The ground-state spin of Cr₁₆ as a sawtooth ring of 8 triangles

All 16 sites are Cr³⁺ (s = 3/2). H = Σ J Sᵢ·Sⱼ over 24 bonds (model values, cm⁻¹):
J = 6 on 1–3, 1–15, 3–5, 5–7, 7–9, 9–11, 11–13, 13–15
J = 4 on 1–2, 1–16, 2–3, 3–4, 4–5, 5–6, 6–7, 7–8, 8–9, 9–10, 10–11, 11–12, 12–13, 13–14, 14–15, 15–16
Without diagonalizing, which total spin from 0 to 24 has the least energy E(S)? M is the total Sᶻ.

Bounds are rounded outwards (lower ones down, upper ones up). Differences and the percentage come from the printed bounds.

Lieb–Mattis fails on the loop 1–2–3–1, with its 3 antiferromagnetic bonds. A best collinear state turns 3, 7, 11, 15 down and frustrates 1–2, 1–16, 4–5, 5–6, 8–9, 9–10, 12–13, 13–14, for an energy −252 + 2×72 = −108 and |M| = 12. Others tie with it at |M| = 0, 3, 6 and 9. A matrix-product state certifies E(1) ≤ −168.76. Any sector with a lower bound above that is out.

Split H − 12M into solvable pieces and their symmetry images, whose minima add up to a lower bound. S(A) sums the spins on the sites A, and a ⊗ b → c gives the sizes of two spins and of their sum. M′ is a piece's own M:
  S₁·S(3,15) is least at 3/2 ⊗ 3 → 3/2: −6 [8 images]
  2 S(1,2,3)² − 6M′ is least at spin 1/2: 2×0.75 − 6×(1/2) = −1.5 [8 images]
Bonds in several pieces get their full J: 4 + 2×1 = 6 on 1–3 (and bonds equivalent by symmetry). The pieces' fields total 2×6 = 12 on 1, 3, 5, 7, 9, 11, 13, 15; 6 on 2, 4, 6, 8, 10, 12, 14, 16. The field missing on single spins costs at most 8×6×(3/2) = 72. Subtract the squares' s(s+1) terms, 180. The sum is −8×6 − 8×1.5 − 72 − 180 = −312, so at M = S, E(S) ≥ −312 + 12S. That reaches −168.76 at S ≈ 11.94, and excludes S ≥ 12.

A moment bound minimizes ⟨H⟩ requiring only ⟨O†O⟩ ≥ 0 for spin polynomials O of a given degree (at degree 3, scalars and vectors on connected sites), and that S² acts as S(S+1) in the moments used. Optimality adds two facts about a sector's lowest state: ⟨[H, Sᵢ·Sⱼ×Sₖ]⟩ = 0, and ⟨[O, [H, O]]⟩ ≥ 0 for O = Σ c Sᵢ·Sⱼ. Certified bounds on E(S) (costs are for S = 1), with a dash where one wasn't run:
S | multiplets | degree 1 (12 moments, <0.1 s) ≥ | degree 2 (518, 1 s) ≥ | + optimality (518, 1 s) ≥ | + degree 3 (1435, 3 s) ≥ | trial ≤
0 | 8,976,188 | −220.01 | −178.94 | −177.77 | −173.85 | −168.60
1 | 2.6×10⁷ | −220.01 | −178.95 | −177.80 | −173.85 | −168.76
2 | 3.9×10⁷ | −220.01 | −178.93 | −177.80 | −173.84 | −168.70
3 | 4.8×10⁷ | −220.01 | −178.89 | −177.77 | −173.80 | −168.52
4 | 5.1×10⁷ | −220.01 | −178.80 | −177.68 | −173.69 | −168.49
5 | 4.9×10⁷ | −220.01 | −178.65 | −177.46 | −173.48 | −168.39
6 | 4.3×10⁷ | −220.01 | −178.39 | −177.01 | −173.07 | −168.29
7 | 3.6×10⁷ | −220.01 | −177.69 | −176.04 | – | −168.26
8 | 2.8×10⁷ | −220.01 | −175.79 | −174.11 | – | −167.59
9 | 2.0×10⁷ | −220.01 | −172.01 | −170.55 | – | −164.65
10 | 1.3×10⁷ | −219.97 | −165.87 | – | – | –
11 | 8,370,220 | −217.98 | −157.05 | – | – | –
The spins not listed are already excluded.

Degree 1 removes none; degree 2 removes S = 10 and 11; optimality removes none; degree 3 removes none. E(1) is enclosed to 5.09 cm⁻¹ (3.0% of 168.76). The bounds don't decide among S = 0 to 9. The trial energy for S = 2 is 0.06 cm⁻¹ above that for 1, and E(2) is enclosed to 5.14.

Uncertified mean ⟨Sᶻᵢ⟩ at M = S = 1 in the last relaxation (trial state in brackets): −0.06 (−0.05) on {1,3,5,7,9,11,13,15}, 0.18 (0.18) on {2,4,6,8,10,12,14,16}. Over all sites they add up to M, apart from rounding.